Nucleation of superconductivity in a film in a reversing magnetic field

The linearized Ginzburg–Landau operator H = −∂²/∂x² + (−i∂/∂y − A(x))² + V(x) acts in the continuum strip, with ∂ψ/∂x = 0 at x = 0 and ∂ψ/∂x = −½ψ at x = 3. The field B = A′ is 2 for 0 < x < 1.5 and −1 for 1.5 < x < 3, and A(0) = 0. V is −0.5 for 1.5 < x < 3, and otherwise 0. Enclose E, the bottom of the spectrum.

Bounds are rounded outwards (lower ones down, upper ones up), and the least values of G and the parabolas' minima are rounded down. Gaps come from the printed numbers.

Here A = 2x and −x + 4.5 in turn. For ψ = e^(iky)f(x), the potential for f is (A − k)² + V, with lowest level E(k).

From above, take f = 11 + 20x − 4x² on 0 < x < 3.
x | ∫f² | ∫f′² | ∫Af² | ∫A²f²
0 to 1.5 | 8493/10 | 312 | 6507/4 | 252603/70
1.5 to 3 | 18393/10 | 24 | 163989/40 | 2651769/280
The best k is ⟨A⟩ ≈ 2.1299, with energy 0.1250 + 4.8647 − 4.5365 − 0.1142 (the last from V and the boundary), so E ≤ 0.339.

At k = 2.2, for any continuous F, expanding ∫(f′ + Ff)² ≥ 0 bounds E(k) by the least of G = F′ − F² + (A − 2.2)² + V.
x | F | G | least
0 to 0.25 | −2.36x | 2.48 − 8.8x − 1.5696x² | 0.181
0.25 to 0.5 | −0.42 − 0.68x | 3.9836 − 9.3712x + 3.5376x² | 0.182
0.5 to 0.75 | −0.86 + 0.2x | 4.3004 − 8.456x + 3.96x² | 0.185
0.75 to 1 | −1.07 + 0.48x | 4.1751 − 7.7728x + 3.7696x² | 0.171
1 to 1.25 | −1.07 + 0.48x | 4.1751 − 7.7728x + 3.7696x² | 0.168
1.25 to 1.5 | −0.82 + 0.28x | 4.4476 − 8.3408x + 3.9216x² | 0.149
1.5 to 1.75 | −1.06 + 0.44x | 4.1064 − 3.6672x + 0.8064x² | 0.158
1.75 to 2 | −1.34 + 0.6x | 3.5944 − 2.992x + 0.64x² | 0.170
2 to 2.25 | −1.42 + 0.64x | 3.4136 − 2.7824x + 0.5904x² | 0.142
2.25 to 2.5 | −1.51 + 0.68x | 3.1899 − 2.5464x + 0.5376x² | 0.174
2.5 to 2.75 | −1.41 + 0.64x | 3.4419 − 2.7952x + 0.5904x² | 0.143
2.75 to 3 | −1.19 + 0.56x | 3.9339 − 3.2672x + 0.6864x² | 0.140
The boundary terms have the right sign, as F(0) = 0 ≥ 0 and F(3) = 0.49 ≤ 0.5, so E(2.2) ≥ 0.140, against an uncertified estimate of 0.273.

A ranges from 0 to 3, and beyond those k the potential only rises. In between, E(k) − k² is a minimum of functions linear in k, so it's concave and lies above its chords. Fine step potentials bound E(k) at each node:
k | E(k) ≥ | parabola below E back to the last node (rounded) | its minimum
0 | 1.984 | – | –
1.7 | 0.457 | k² − 2.5982k + 1.9840 | 0.296 at 1.30
2.1 | 0.280 | k² − 4.2425k + 4.7793 | 0.280 at 2.1
2.2 | 0.273 | k² − 4.3700k + 5.0470 | 0.272 at 2.19
3 | 0.813 | k² − 4.5250k + 5.3880 | 0.269 at 2.26
The weakest stretch, 2.2 to 3, gives E ≥ 0.269.

Finite elements at k = 2.194 give E ≤ 0.273205. Adding nodes where the bound is weakest, with each E(k) bounded to five places:
nodes | weakest k | lower | gap/max abs(B) | seconds
2 | 1.70 | −0.9 | 0.59 | 0.06
4 | 2.13 | 0.2688 | 0.0022 | 0.09
7 | 2.21 | 0.27296 | 1.2e-4 | 0.1
8 | 2.19 | 0.273117 | 4.4e-5 | 0.2
With 8 nodes, the parabolas stay above the unrounded upper bound outside [2.18, 2.24], so any minimizing k lies there.

At k = 2.194, ⟨x⟩ ≈ 1.97, ⟨(A − k)²⟩ ≈ 0.263 and E″ ≈ 1.6, and the regions hold 0.2371 and 0.7629 of the state (uncertified).